Magnetization steps of spins 3/2 on an elongated square bipyramid

All 10 sites have spin s = 3/2. H = Σ J Sᵢ·Sⱼ over 20 bonds:
J = 1 on 1–2, 1–4, 1–5, 1–9, 2–3, 2–6, 2–9, 3–4, 3–7, 3–9, 4–8, 4–9, 5–6, 5–8, 5–10, 6–7, 6–10, 7–8, 7–10, 8–10
Bound the lowest energy E(S) of each total spin. With M the total Sᶻ, which M are provably the ground state's in H − hM?

Bounds on E(S) are rounded outwards (lower ones down, upper ones up). Gaps, steps and percentages come from the printed numbers.

The polarized state has E(15) = 20×2.25 = 45. A magnon Σ uᵢS⁻ᵢ lowers this by ε if εuᵢ = Σⱼ J sⱼ(uᵢ − uⱼ). Here Σⱼ J sⱼ is 6 on every site, which leads to ε(ε − 9/2)²(ε − 15/2)⁴(ε − 21/2)(ε² − (21/2)ε + 18) = 0. The largest ε is 10.5. With each spin split into 2s spins 1/2, magnons are bosons whose hard cores and SᶻSᶻ repulsion (J > 0) only raise the energy, so E(15 − k) ≥ 45 − 10.5k, and ε is the saturation field. A mode with this ε has u = 1 on {1,3,6,8} and −1 on {2,4,5,7}, and 0 elsewhere.

For S = 3, split H − 3M into solvable pieces and their symmetry images, whose minima add up to a lower bound. S(A) sums the spins on the sites A, and a ⊗ b → c gives the sizes of two spins and of their sum. M′ is a piece's own M:
  0.25 S(1,2,9)² − 0.75M′ is least at spin 1/2: 0.25×0.75 − 0.75×(1/2) = −0.1875 [8 images]
  0.5 S(1,6)·S(2,5) − 0.75M′ is least at 3 ⊗ 3 → 1: 0.5×(−11) − 0.75×1 = −6.25; likewise S(1,8)·S(4,5), S(2,7)·S(3,6) and S(3,8)·S(4,7)
Bonds in several pieces get their full J: 2×0.5 = 1 on 1–2, 1–5, 1–9 (and bonds equivalent by symmetry). The pieces' fields total 4×0.75 = 3 on every site. Subtract the squares' s(s+1) terms, 22.5. The sum is −8×0.1875 − 4×6.25 − 22.5 = −49, so at M = S, E(S) ≥ −49 + 3S.

A moment bound minimizes ⟨H⟩ requiring only ⟨O†O⟩ ≥ 0 for spin polynomials O of a given degree (at degree 3, scalars and vectors on connected sites), and that S² acts as S(S+1) in the moments used. From degree 2 it also uses two facts about a sector's lowest state: ⟨[H, Sᵢ·Sⱼ×Sₖ]⟩ = 0, and ⟨[O, [H, O]]⟩ ≥ 0 for O = Σ c Sᵢ·Sⱼ. At S = 3 the sizes are 8 (<0.1 s), 114 (0.1 s) and 739 (1 s) moments. Certified bounds on E(S), with the pieces retuned for each S:
S | multiplets | magnons ≥ | pieces ≥ | degree 1 ≥ | degree 2 ≥ | degree 3 ≥ | trial ≤
14 | 9 | 34.500 | 34.500 | 17.843 | 34.358 | 34.499 | 34.500
13 | 45 | 24.000 | 24.000 | 8.312 | 24.474 | 24.693 | 24.699
12 | 165 | 13.500 | 14.500 | −0.469 | 15.340 | 15.603 | 15.616
11 | 485 | 3.000 | 5.000 | −8.500 | 6.956 | 7.243 | 7.263
10 | 1197 | −7.500 | −2.500 | −15.781 | −0.673 | −0.380 | −0.353
9 | 2553 | −18.000 | −10.000 | −22.311 | −7.548 | −7.260 | −7.227
8 | 4785 | −28.500 | −17.000 | −28.091 | −13.669 | −13.395 | −13.355
7 | 7965 | −39.000 | −23.000 | −33.121 | −19.038 | −18.782 | −18.735
6 | 11,845 | −49.500 | −28.000 | −37.400 | −23.656 | −23.421 | −23.366
5 | 15,753 | −60.000 | −33.000 | −40.929 | −27.527 | −27.314 | −27.248
4 | 18,657 | −70.500 | −37.000 | −43.706 | −30.651 | −30.462 | −30.388
3 | 19,425 | −81.000 | −40.000 | −45.751 | −33.022 | −32.862 | −32.809
2 | 17,225 | −91.500 | −43.000 | −47.251 | −34.580 | −34.362 | −34.164
1 | 11,925 | −102.000 | −45.000 | −48.251 | −35.580 | −35.295 | −35.173
0 | 4269 | −112.500 | −45.000 | −48.751 | −36.057 | −35.707 | −35.603

Relative to the spectrum's width, about 45 + 35.603 = 80.603, the worst gaps to the trial energies are 95.4% for magnons (at S = 0), 12% for pieces (at S = 1), 21% for degree 1 (at S = 14), 0.56% for degree 2 (at S = 0) and 0.25% for degree 3 (at S = 2).

M = S is lowest wherever its trial energy − hS is below the lower bound − hS′ of every other spin S′. That proves these steps below saturation:
  M = 0 between h = 0 and −35.295 + 35.603 = 0.308
  M = 1 between h = −35.173 + 35.707 = 0.534 and −34.362 + 35.173 = 0.811
  M = 2 between h = −34.164 + 35.295 = 1.131 and −32.862 + 34.164 = 1.302
  M = 3 between h = −32.809 + 34.362 = 1.553 and −30.462 + 32.809 = 2.347
  M = 4 between h = −30.388 + 32.862 = 2.474 and −27.314 + 30.388 = 3.074
  M = 5 between h = −27.248 + 30.462 = 3.214 and −23.421 + 27.248 = 3.827
  M = 6 between h = −23.366 + 27.314 = 3.948 and −18.782 + 23.366 = 4.584
  M = 7 between h = −18.735 + 23.421 = 4.686 and −13.395 + 18.735 = 5.34
  M = 8 between h = −13.355 + 18.782 = 5.427 and −7.26 + 13.355 = 6.095
  M = 9 between h = −7.227 + 13.395 = 6.168 and −0.38 + 7.227 = 6.847
  M = 10 between h = −0.353 + 7.26 = 6.907 and 7.243 + 0.353 = 7.596
  M = 11 between h = 7.263 + 0.38 = 7.643 and 15.603 − 7.263 = 8.34
  M = 12 between h = 15.616 − 7.243 = 8.373 and 24.693 − 15.616 = 9.077
  M = 13 between h = 24.699 − 15.603 = 9.096 and 34.5 − 24.699 = 9.801
  M = 14 between h = 34.5 − 24.693 = 9.807 and 45 − 34.5 = 10.5
The widest of these, at 1/5 of the full M, spans 7.6% of the saturation field.